LiBe⁶⁺ at a bond length of 1.5: bounding the mean of (2z² − x² − y²)/2 from both sides by a moment bootstrap

An electron moves around two fixed nuclei on the z axis: A, of charge 4, at z = −0.75, and B, of charge 3, at z = 0.75. Its distances are a from A and b from B. E is the ground-state energy. In atomic units, without the constant Coulomb energy between A and B,
  H = −∇²/2 + V, with V = −4/a − 3/b.
Take it as known from a trial state that E ≤ −10.02254. The trial state's other means are not bounds, however. The task is to bound the mean of (2z² − x² − y²)/2 in the exact state, without a basis set.

Use the prolate spheroidal coordinates λ = 2(a + b)/3 and μ = 2(a − b)/3, and let p = λ² − μ², so that λ ≥ 1, −1 ≤ μ ≤ 1 and V = 4μ/(3p) − 28λ/(3p). The lowest state is unique and has no nodes, so it is a function of λ and μ. With Δ = ∇²,
  |∇λ|² = 16(λ² − 1)/(9p), |∇μ|² = 16(1 − μ²)/(9p), ∇λ·∇μ = 0, Δλ = 32λ/(9p), Δμ = −32μ/(9p).
The quantity to bound is the mean of O = 9/32 − 9λ²/32 − 9μ²/32 + 27λ²μ²/32. In the trial state, which comes from a large variational calculation, this mean is about 0.53 (computed).

Let ψ be the lowest state, ⟨X⟩ the mean of X with weight |ψ|², and g = ∇ ln ψ. For any function f, ⟨f(H − E)⟩ = 0, which after integrating by parts reads
  ⟨f|g|²/2 + f(V − E) − Δf/4⟩ = 0.
For any vector field Y, integrating by parts gives
  ⟨Y·g + div Y/2⟩ = 0,
where div(h∇v) = ∇h·∇v + hΔv. Here Y and ∇f must stay bounded near the charges, have no jumps, and grow at most like a power, so that no boundary term is left. The bootstrap keeps a few of these identities, forgets that they come from a wave function, and allows any probability distribution of the configuration and of g that satisfies them. The bound is the most extreme mean of any allowed distribution. An identity that this distribution already satisfies can't improve it alone. One that it violates may not either, if other distributions tie with it. To prove a bound, add the identities with multipliers, so that f and Y become sums. Completing the square in g gives
  ⟨f(V − E) − Δf/4 + div Y/2 − |Y|²/(2f)⟩ ≤ 0, provided that f ≥ 0.
As f ≥ 0, this stays true with E raised to −10.02254. Call the function in these brackets U. Then if O + U ≥ C everywhere, ⟨O⟩ ≥ C, and if O − U ≤ C everywhere, ⟨O⟩ ≤ C. “Proved” means that this was verified rigorously for all configurations by Bernstein subdivision. Proved bounds are rounded outwards. Limits are for ε → 0⁺, and a vanishing probability can still add to a mean that is large there. The distributions are rounded, so they meet even the kept identities only to within about 3% of their terms.

Each round scans a list of 26 simple identities for single additions, taking each f with its matching Y. It also looks for groups, by adding all the identities up to some degree and, if they gain, dropping the least useful in turn. It sets aside additions that gain too little, are numerically doubtful, or would bring more than 6 new identities or 14 in all. Of the rest it keeps the one with the largest estimate of ln(old gap/new gap)/(n + 1), even if another has a better bound. Here n is the number of identities added, and the gap is to the trial state's mean of O. Any other additions shown are picked afterwards, and only if their bounds are worse and don't nearly tie. The tests on the distributions also come afterwards, and play no part in the choice.

First the lower bound. Start with (1) and (2):
  (1) f = 1: ⟨|g|²⟩/2 + 4⟨μ/p⟩/3 − 28⟨λ/p⟩/3 − E = 0.
  (2) Y = ∇λ: ⟨∇λ·g⟩ + 16⟨λ/p⟩/9 = 0.
No bound is found with these alone, so the search first adds (3) and (4):
  (3) f = λ³: ⟨λ³|g|²⟩/2 + 8⟨λ/p⟩/3 − 16⟨λ³/p⟩/3 − 28⟨λ⁴/p⟩/3 + 4⟨λ³μ/p⟩/3 − E⟨λ³⟩ = 0.
  (4) Y = λ³∇λ: ⟨λ³∇λ·g⟩ + 40⟨λ⁴/p⟩/9 − 8⟨λ²/p⟩/3 = 0.
With f = 0.026λ³ − 0.021 and Y = (0.03 + 0.05λ³)∇λ, ⟨O⟩ ≥ −0.16 is proved.

Round 1. Some of the candidate identities:
  (5) Y = μ∇μ: ⟨μ∇μ·g⟩ + 8⟨1/p⟩/9 − 8⟨μ²/p⟩/3 = 0.
  (6) Y = ∇μ: ⟨∇μ·g⟩ − 16⟨μ/p⟩/9 = 0.
  (7) Y = λ∇μ: ⟨λ∇μ·g⟩ − 16⟨λμ/p⟩/9 = 0.
Adding identities to those kept so far would give (computed):
  (5): ⟨O⟩ ≥ 0.18
  (6): ⟨O⟩ ≥ −0.12
  (7): ⟨O⟩ ≥ −0.12
Keep (5). With f = 0.064 + 0.06λ³ and Y = (0.3 + 0.2λ³)∇λ − 0.4μ∇μ, ⟨O⟩ ≥ 0.18 is proved.
The allowed distribution with the smallest ⟨O⟩ is about this one (computed), which no wave function has:
  probability 0.55 at λ = 1.07, μ = −0.8 (0.20 from A), with g = −3.96∇λ − 2.33∇μ
  probability 0.34 at λ = 1.49, μ = −0.1 (1.0 from A), with g = −3.66∇λ − 0.15∇μ
  probability 0.11 at λ = 1.165, μ = −1 (on the axis, 0.12 from A), with g = −3.88∇λ − 2.52∇μ
  probability 0.037ε³ at λ = 1/ε + 1, μ = 0 (far away, in the midplane), with g = −3.33∇λ

Round 2. Some of the candidate identities, tested on this distribution with E = −10.02254:
  (7) as above.
    Here the left side is −1.80 + 2.34 ≈ 0.54.
  (8) f = μ: ⟨μ|g|²⟩/2 + 8⟨μ/p⟩/9 − 28⟨λμ/p⟩/3 + 4⟨μ²/p⟩/3 − E⟨μ⟩ = 0.
    Here the left side is −5.0 − 1.1 + 12.3 + 1.3 − 5.9 ≈ 1.6.
  (9) Y = μ∇λ: ⟨μ∇λ·g⟩ + 16⟨λμ/p⟩/9 = 0.
    Here the left side is 1.77 − 2.34 ≈ −0.57.
  (6) as above.
    Here the left side is −1.67 + 2.12 ≈ 0.45.
  (10) f = λ: ⟨λ|g|²⟩/2 − 8⟨λ/p⟩/9 − 28⟨λ²/p⟩/3 + 4⟨λμ/p⟩/3 − E⟨λ⟩ = 0.
    Here the left side is 9.4 − 1.6 − 18.7 − 1.8 + 12.3 ≈ −0.4.
  (11) Y = λ∇λ: ⟨λ∇λ·g⟩ + 8⟨λ²/p⟩/3 − 8⟨1/p⟩/9 = 0.
    Here the left side is −3.89 + 5.35 − 1.38 ≈ 0.08.
  (12) Y = λ²μ∇λ: ⟨λ²μ∇λ·g⟩ + 32⟨λ³μ/p⟩/9 − 16⟨λμ/p⟩/9 = 0.
    Here the left side is 2.32 − 5.71 + 2.34 ≈ −1.05.
Adding identities to those kept so far would give (computed):
  (7): ⟨O⟩ ≥ 0.23
  (8) and (9): ⟨O⟩ ≥ 0.23
  (6): ⟨O⟩ ≥ 0.23
  (10) and (11): ⟨O⟩ ≥ 0.19
  (12): ⟨O⟩ ≥ 0.27
Keep (12). With f = 0.139 + 0.037λ³ and Y = (0.44 + 0.1λ³ − 0.13λ²μ)∇λ − 0.5μ∇μ, ⟨O⟩ ≥ 0.26 is proved.
The allowed distribution with the smallest ⟨O⟩ is about this one (computed), which no wave function has:
  probability 0.503 at λ = 1.082, μ = −0.82 (0.20 from A), with g = −3.72∇λ − 2.21∇μ
  probability 0.32 at λ = 1.56, μ = −0.3 (0.95 from A), with g = −3.27∇λ − 0.54∇μ
  probability 0.11 at λ = 1.28, μ = −1 (on the axis, 0.21 from A), with g = −3.98∇λ − 2.31∇μ
  probability 0.067 at λ = 1, μ = 0.8 (between A and B, 0.15 from B), with g = −2.48∇λ + 2.27∇μ

Round 3. Some of the candidate identities, tested on this distribution with E = −10.02254:
  (11) as above.
    Here the left side is −4.00 + 5.29 − 1.34 ≈ −0.05.
  (6) as above.
    Here the left side is −1.15 + 1.59 ≈ 0.44.
  (8) as above.
    Here the left side is −4.79 − 0.79 + 9.62 + 1.31 − 5.66 ≈ −0.31.
  (9) as above.
    Here the left side is 2.05 − 1.83 ≈ 0.22.
Adding identities to those kept so far would give (computed):
  (11): no gain (meaning under about 1% of what is left to gain)
  (6), (8) and (9): ⟨O⟩ ≥ 0.340
  (6): ⟨O⟩ ≥ 0.283
Keep (6), (8) and (9). Leaving one of them out would give, for example (computed):
  (6) and (9) alone: ⟨O⟩ ≥ 0.292
  (6) and (8) alone: ⟨O⟩ ≥ 0.323
With f = 0.2824 − 0.14μ + 0.0475λ³ and Y = (0.96 − 0.3μ + 0.14λ³ − 0.17λ²μ)∇λ + (0.4 − 0.9μ)∇μ, ⟨O⟩ ≥ 0.335 is proved.
The allowed distribution with the smallest ⟨O⟩ is about this one (computed), which no wave function has:
  probability 0.45 at λ = 1.061, μ = −0.81 (0.19 from A), with g = −3.37∇λ − 2.49∇μ
  probability 0.27 at λ = 1.578, μ = −0.34 (0.93 from A), with g = −3.4∇λ − 1.37∇μ
  probability 0.17 at λ = 1.315, μ = −1 (on the axis, 0.24 from A), with g = −3.53∇λ − 2.45∇μ
  probability 0.11 at λ = 1.115, μ = 0.86 (0.19 from B), with g = −3.14∇λ + 1.64∇μ

Round 4. Some of the candidate identities, tested on this distribution with E = −10.02254:
  (11) as above.
    Here the left side is −4.12 + 5.43 − 1.35 ≈ −0.04.
  (13) f = μ²: ⟨μ²|g|²⟩/2 − 8⟨1/p⟩/9 + 8⟨μ²/p⟩/3 − 28⟨λμ²/p⟩/3 + 4⟨μ³/p⟩/3 − E⟨μ²⟩ = 0.
    Here the left side is 4.5 − 1.4 + 2.8 − 11.0 − 0.8 + 5.8 ≈ −0.1.
  (14) f = λμ: ⟨λμ|g|²⟩/2 + 4⟨λμ²/p⟩/3 − 28⟨λ²μ/p⟩/3 − E⟨λμ⟩ = 0.
    Here the left side is −5.5 + 1.6 + 10.6 − 6.5 ≈ 0.2.
  (7) as above.
    Here the left side is −1.75 + 1.75 ≈ 0.00.
  (15) Y = μ²∇μ: ⟨μ²∇μ·g⟩ + 16⟨μ/p⟩/9 − 32⟨μ³/p⟩/9 = 0.
    Here the left side is −0.86 − 1.53 + 2.16 ≈ −0.23.
Adding identities to those kept so far would give (computed):
  (11): ⟨O⟩ ≥ 0.342
  (7): no gain
  (13), (14) and (15): ⟨O⟩ ≥ 0.436
Keep (13), (14) and (15). Leaving one of them out would give, for example (computed):
  (13) and (14) alone: ⟨O⟩ ≥ 0.357
  (13) and (15) alone: ⟨O⟩ ≥ 0.402
With f = 0.468 − 0.2μ + 0.17λμ − 0.1μ² + 0.0217λ³ and Y = (1.316 − 0.07μ + 0.066λ³ + 0.09λ²μ)∇λ + (0.74 − 1.05μ − 0.6μ²)∇μ, ⟨O⟩ ≥ 0.431 is proved.

Now the upper bound. Start with (1) and (2).
No bound is found with these alone, so the search first adds (3) and (4).
With f = 0.03λ³ − 0.027 and Y = (0.03 + 0.04λ³)∇λ, ⟨O⟩ ≤ 1.63 is proved.
The allowed distribution with the largest ⟨O⟩ is about this one (computed), which no wave function has:
  probability 0.76 at λ = 1.84, μ = −1 (on the axis, 0.63 from A), with g = −1.75∇λ
  probability 0.24 at λ = 1.031, μ = −1 (on the axis, 0.023 from A), with g = −12.6∇λ

Round 1. Some of the candidate identities, tested on this distribution with E = −10.02254:
  (5) as above.
    Here the left side is 0 + 3.7 − 11.0 ≈ −7.3.
  (6) as above.
    Here the left side is 0 + 7.34 ≈ 7.34.
  (11) as above.
    Here the left side is −9.9 + 13.7 − 3.7 ≈ 0.1.
  (16) Y = λμ∇μ: ⟨λμ∇μ·g⟩ + 8⟨λ/p⟩/9 − 8⟨λμ²/p⟩/3 = 0.
    Here the left side is 0 + 4.0 − 12.0 ≈ −8.0.
Adding identities to those kept so far would give (computed):
  (5): ⟨O⟩ ≤ 1.10
  (6): ⟨O⟩ ≤ 1.56
  (11): ⟨O⟩ ≤ 1.53
  (16): ⟨O⟩ ≤ 0.93
Keep (16). With f = 0.105 + 0.03λ³ and Y = (0.4 + 0.04λ³)∇λ − 0.5λμ∇μ, ⟨O⟩ ≤ 0.95 is proved.
The allowed distribution with the largest ⟨O⟩ is about this one (computed), which no wave function has:
  probability 0.66 at λ = 1.109, μ = −0.85 (0.19 from A), with g = −3.12∇λ − 3.23∇μ
  probability 0.34 at λ = 1.79, μ = −1 (on the axis, 0.59 from A), with g = −2.27∇λ − 3.23∇μ

Round 2. Some of the candidate identities, tested on this distribution with E = −10.02254:
  (17) f = λμ²: ⟨λμ²|g|²⟩/2 − 8⟨λ/p⟩/9 + 16⟨λμ²/p⟩/9 − 28⟨λ²μ²/p⟩/3 + 4⟨λμ³/p⟩/3 − E⟨λμ²⟩ = 0.
    Here the left side is 7.5 − 1.5 + 2.3 − 15.4 − 1.5 + 11.4 ≈ 2.8.
  (18) Y = λμ²∇λ: ⟨λμ²∇λ·g⟩ + 8⟨λ²μ²/p⟩/3 − 8⟨μ²/p⟩/9 = 0.
    Here the left side is −3.79 + 4.40 − 0.97 ≈ −0.36.
  (9) as above.
    Here the left side is 2.78 − 2.67 ≈ 0.11.
  (6) as above.
    Here the left side is −2.07 + 2.24 ≈ 0.17.
  (11) as above.
    Here the left side is −4.30 + 5.58 − 1.29 ≈ −0.01.
  (8) as above.
    Here the left side is −6.6 − 1.1 + 14.0 + 1.5 − 9.0 ≈ −1.2.
Adding identities to those kept so far would give (computed):
  (17) and (18): ⟨O⟩ ≤ 0.65
  (9): ⟨O⟩ ≤ 0.93
  (6): ⟨O⟩ ≤ 0.91
  (11): ⟨O⟩ ≤ 0.93
  (8) and (9): ⟨O⟩ ≤ 0.89
Keep (17) and (18). Leaving one of them out would give, for example (computed):
  (18) alone: ⟨O⟩ ≤ 0.85
  (17) alone: ⟨O⟩ ≤ 0.67
With f = 0.023 + 0.026λ³ + 0.13λμ² and Y = (0.28 + 0.07λ³ + 0.2λμ²)∇λ − 0.5λμ∇μ, ⟨O⟩ ≤ 0.661 is proved.
The allowed distribution with the largest ⟨O⟩ is about this one (computed), which no wave function has:
  probability 0.73 at λ = 1.159, μ = −0.72 (0.33 from A), with g = −3.6∇λ − 2.95∇μ
  probability 0.17 at λ = 1.9, μ = −1 (on the axis, 0.68 from A), with g = −2.54∇λ − 2.12∇μ
  probability 0.1 at λ = 1.08, μ = −1 (on the axis, 0.060 from A), with g = −2.98∇λ − 2.75∇μ

Round 3. Some of the candidate identities, tested on this distribution with E = −10.02254:
  (6) as above.
    Here the left side is −2.24 + 2.32 ≈ 0.08.
  (8) as above.
    Here the left side is −6.7 − 1.2 + 14.1 + 1.5 − 8.0 ≈ −0.3.
  (9) as above.
    Here the left side is 2.70 − 2.69 ≈ 0.01.
  (5) as above.
    Here the left side is 1.61 + 1.38 − 3.00 ≈ −0.01.
  (11) as above.
    Here the left side is −4.28 + 5.67 − 1.38 ≈ 0.01.
  (10) as above.
    Here the left side is 10.6 − 1.6 − 19.8 − 2.0 + 12.8 ≈ 0.0.
Adding identities to those kept so far would give (computed):
  (5), (6), (8), (9) and (11): ⟨O⟩ ≤ 0.588
  (11): ⟨O⟩ ≤ 0.653
  (9): ⟨O⟩ ≤ 0.653
  (10) and (11): ⟨O⟩ ≤ 0.647
Keep (5), (6), (8), (9) and (11). Leaving one of them out would give, for example (computed):
  (6), (8), (9) and (11) alone: ⟨O⟩ ≤ 0.619
  (5), (6), (8) and (9) alone: ⟨O⟩ ≤ 0.622
With f = 0.2194 − 0.199μ + 0.0266λ³ + 0.095λμ² and Y = (0.694 + 0.32λ − 0.6μ + 0.06λ³ − 0.1λμ²)∇λ + (0.55 − 0.9μ − 0.11λμ)∇μ, ⟨O⟩ ≤ 0.59 is proved.
The allowed distribution with the largest ⟨O⟩ is about this one (computed), which no wave function has:
  probability 0.598 at λ = 1.235, μ = −0.69 (0.41 from A), with g = −3.37∇λ − 2.73∇μ
  probability 0.13 at λ = 1.74, μ = −1 (on the axis, 0.56 from A), with g = −2.75∇λ − 2.27∇μ
  probability 0.12 at λ = 1, μ = −0.76 (between A and B, 0.18 from A), with g = −3.26∇λ − 2.91∇μ
  probability 0.11 at λ = 1.1, μ = −1 (on the axis, 0.075 from A), with g = −2.89∇λ − 2.81∇μ
  probability 0.016 at λ = 2.2, μ = 1 (on the axis, 0.90 from B), with g = −2.37∇λ + 1.15∇μ
  probability 0.015 at λ = 1, μ = 0.88 (between A and B, 0.090 from B), with g = −3.24∇λ + 2.35∇μ
  probability 0.011 at λ = 1.6, μ = 0.7 (0.68 from B), with g = −3.62∇λ + 0.77∇μ

Round 4. Some of the candidate identities, tested on this distribution with E = −10.02254:
  (19) Y = λμ∇λ: ⟨λμ∇λ·g⟩ + 8⟨λ²μ/p⟩/3 − 8⟨μ/p⟩/9 = 0.
    Here the left side is 3.05 − 4.15 + 1.01 ≈ −0.09.
  (10) as above.
    Here the left side is 9.9 − 1.6 − 19.4 − 1.8 + 12.8 ≈ −0.1.
  (13) as above.
    Here the left side is 4.8 − 1.3 + 2.9 − 11.7 − 1.1 + 6.3 ≈ −0.1.
  (20) Y = μ²∇λ: ⟨μ²∇λ·g⟩ + 16⟨λμ²/p⟩/9 = 0.
    Here the left side is −2.15 + 2.23 ≈ 0.08.
Adding identities to those kept so far would give (computed):
  (19): ⟨O⟩ ≤ 0.587
  (10): ⟨O⟩ ≤ 0.587
  (13) and (20): ⟨O⟩ ≤ 0.563
  (20): ⟨O⟩ ≤ 0.577
Keep (13) and (20). With f = 0.1143 − 0.122μ − 0.22μ² + 0.013λ³ + 0.273λμ² and Y = (0.038 + 0.38λ − 0.35μ − 0.07μ² + 0.019λ³ + 0.3λμ²)∇λ + (0.32 + 0.4μ − 0.92λμ)∇μ, ⟨O⟩ ≤ 0.564 is proved.

Together, 0.431 ≤ ⟨O⟩ ≤ 0.564.